Ranking eight arrangements of LiHeH₂⁵⁺ at R = 1.25 bohr

Two electrons (three for doublets and quartets) move in the continuum around fixed charges Z = 3, 2, 1 and 1. In atomic units Ĥ is the sum of h = −∇²/2 − ΣZ/r for each electron and the Coulomb energies among the electrons and among the centres. With R = 1.25, the shapes are:
(a) He, Li, H(1) and H(2) lie on a line in that order, with spacings R, 2R/3 and R (C∞v)
(b) Li, H(1), H(2) and He lie on a line in that order, with spacings R, 2R/3 and R (C∞v)
(c) Li, H(1), He and H(2) lie on a line in that order, with spacings R, 2R/3 and R (C∞v)
(d) Li, He, H(1) and H(2) lie on a line in that order, with spacings R, 2R/3 and R (C∞v)
(e) H(1), Li, He and H(2) lie on a line in that order, with spacings R, 3R/2 and R (C∞v)
(f) He, H(1), Li and H(2) lie on a line in that order, with spacings R, 3R/2 and R (C∞v)
(g) He, Li, H(1) and H(2) lie on a line in that order, with spacings R, 3R/2 and R (C∞v)
(h) Li, H(1), H(2) and He lie on a line in that order, with spacings R, 3R/2 and R (C∞v)
How are their lowest singlets, triplets, doublets and quartets ordered?

Bounds are rounded outwards (lower ones down, upper ones up). Widths come from the printed bounds.

Each shape's own Coulomb energy, and certified bounds on its lowest one-electron levels, are:

shape | centres' energy | lower bounds on the levels of h
(a) | 3/0.8333 + 1/1.25 + 6/1.25 + 2/2.0833 + 3/2.0833 + 2/3.3333 ≈ 12.200 | 1σ −7.794, 2σ −5.022, 3σ −3.918
(b) | 1/0.8333 + 2/1.25 + 3/1.25 + 2/2.0833 + 3/2.0833 + 6/3.3333 ≈ 9.400 | 1σ −6.424, 2σ −4.575, 3σ −3.922
(c) | 2/0.8333 + 2/1.25 + 3/1.25 + 1/2.0833 + 6/2.0833 + 3/3.3333 ≈ 10.660 | 1σ −6.627, 2σ −5.468, 3σ −3.638
(d) | 2/0.8333 + 1/1.25 + 6/1.25 + 2/2.0833 + 3/2.0833 + 3/3.3333 ≈ 11.300 | 1σ −7.039, 2σ −5.611, 3σ −3.519
(e) | 2/1.25 + 3/1.25 + 6/1.875 + 2/3.125 + 3/3.125 + 1/4.375 ≈ 9.029 | 1σ −6.695, 2σ −4.698, 3σ −3.273
(f) | 2/1.25 + 3/1.25 + 3/1.875 + 1/3.125 + 6/3.125 + 2/4.375 ≈ 8.297 | 1σ −6.480, 2σ −4.161, 3σ −3.334
(g) | 1/1.25 + 6/1.25 + 3/1.875 + 2/3.125 + 3/3.125 + 2/4.375 ≈ 9.257 | 1σ −7.005, 2σ −4.638, 3σ −3.389
(h) | 2/1.25 + 3/1.25 + 1/1.875 + 2/3.125 + 3/3.125 + 6/4.375 ≈ 7.505 | 1σ −6.106, 2σ −3.927, 3σ −3.406

The electrons' repulsion is positive, so filling those levels gives a lower bound, called bare. Bazley's bound restores part of the repulsion, by the Cauchy–Schwarz inequality 1/r₁₂ ≥ (Q r₁₂ Q)⁻¹ on a set Q of orbital pairs. Correlated Gaussians give the upper bound. If that lies below Bazley's bound ρ on the next level of the same symmetry (or a later one, if several are treated together), their residual, weighted by the inverse kinetic energy, gives a third lower bound (Temple and Lehmann). The lowest singlet has no node and so is totally symmetric, while for other spins the lower bounds are taken over every symmetry and Gaussians are tried in the likeliest. The leading configurations' weights are uncertified. Energies below include the centres' own, unrounded. Each enclosure's width is divided by the difference between the table's highest and lowest upper bounds, and braces group overlapping enclosures.

singlet | lowest found | bare | Bazley | best enclosure | width
(a) | ¹Σ⁺ (1σ)² 96% | −3.388 | −1.786 | [−1.6630677, −1.6630252] | 0.0022%
(b) | ¹Σ⁺ (1σ)² 92% | −3.448 | −1.943 | [−1.798374, −1.798270] | 0.0053%
(c) | ¹Σ⁺ (1σ)² 63% | −2.594 | −1.218 | [−1.147435, −1.147080] | 0.018%
(d) | ¹Σ⁺ (1σ)² 87% | −2.778 | −1.427 | [−1.347242, −1.347135] | 0.0055%
(e) | ¹Σ⁺ (1σ)² 94% | −4.362 | −2.796 | [−2.6612083, −2.6611385] | 0.0036%
(f) | ¹Σ⁺ (1σ)² 96% | −4.663 | −3.088 | [−2.9407599, −2.9407277] | 0.0017%
(g) | ¹Σ⁺ (1σ)² 95% | −4.753 | −3.220 | [−3.0957359, −3.0957058] | 0.0015%
(h) | ¹Σ⁺ (1σ)² 96% | −4.708 | −3.149 | [−3.0028716, −3.0028460] | 0.0013%

So (g) < (h) < (f) < (e) < (b) < (a) < (d) < (c), with (g) the lowest of these by at least 0.0928342. Of 28 comparisons with the upper bounds, the bare bounds settle 7, Bazley's 26 and the best 28. Without the centres' energy the order is (a) < (d) < (g) < (c) < (e) < (f) < (b) < (h).

triplet | lowest found | bare | Bazley | best enclosure | width
(a) | ³Σ⁺ 1σ 2σ 99% | −0.616 | 0.167 | [0.180395, 0.180591] | 0.0080%
(b) | ³Σ⁺ 1σ 2σ 95% | −1.599 | −1.158 | [−1.151164, −1.150933] | 0.0094%
(c) | ³Σ⁺ 1σ 2σ over 99% | −1.435 | −0.889 | [−0.8758437, −0.8757851] | 0.0024%
(d) | ³Σ⁺ 1σ 2σ 99% | −1.350 | −0.633 | [−0.6142979, −0.6142359] | 0.0025%
(e) | ³Σ⁺ 1σ 2σ 99% | −2.365 | −1.832 | [−1.8228212, −1.8227573] | 0.0026%
(f) | ³Σ⁺ 1σ 2σ 98% | −2.344 | −1.972 | [−1.9635643, −1.9634766] | 0.0036%
(g) | ³Σ⁺ 1σ 2σ over 99% | −2.386 | −1.614 | [−1.5974795, −1.5973902] | 0.0037%
(h) | ³Σ⁺ 1σ 2σ 99% | −2.529 | −2.274 | [−2.2654475, −2.2653682] | 0.0032%

So (h) < (f) < (e) < (g) < (b) < (c) < (d) < (a), with (h) the lowest of these by at least 0.3018039. Of 28 comparisons with the upper bounds, the bare bounds settle 17, Bazley's 28 and the best 28. Without the centres' energy the order is (a) < (d) < (c) < (g) < (e) < (b) < (f) < (h).

doublet | lowest found | bare | Bazley | best enclosure | width
(d) | ²Σ⁺ | −8.389 | −5.379 | [−5.2473, −5.2246] | 1.9%
(e) | ²Σ⁺ | −9.060 | −6.423 | [−6.27591, −6.26972] | 0.52%
(h) | ²Σ⁺ | −8.635 | −6.568 | [−6.42130, −6.41684] | 0.37%

No doublet was sought for (a), (b), (c), (f) or (g). For the others (h) < (e) < (d), with (h) the lowest of these by at least 0.14093. Of 3 comparisons with the upper bounds, the bare bounds settle 0, Bazley's 2 and the best 3. Without the centres' energy the order is (d) < (e) < (h).

quartet | lowest found | bare | Bazley | best enclosure | width
(d) | ⁴Σ⁺ | −4.869 | −3.015 | [−3.0075, −2.9796] | 1.7%
(e) | ⁴Σ⁺ | −5.638 | −3.993 | [−3.993, −3.9629] | 1.8%
(h) | ⁴Σ⁺ | −5.935 | −4.684 | [−4.6829, −4.6627] | 1.2%

No quartet was sought for (a), (b), (c), (f) or (g). For the others (h) < (e) < (d), with (h) the lowest of these by at least 0.6697. Of 3 comparisons with the upper bounds, the bare bounds settle 0, Bazley's 3 and the best 3. Without the centres' energy the order is (d) < (e) < (h).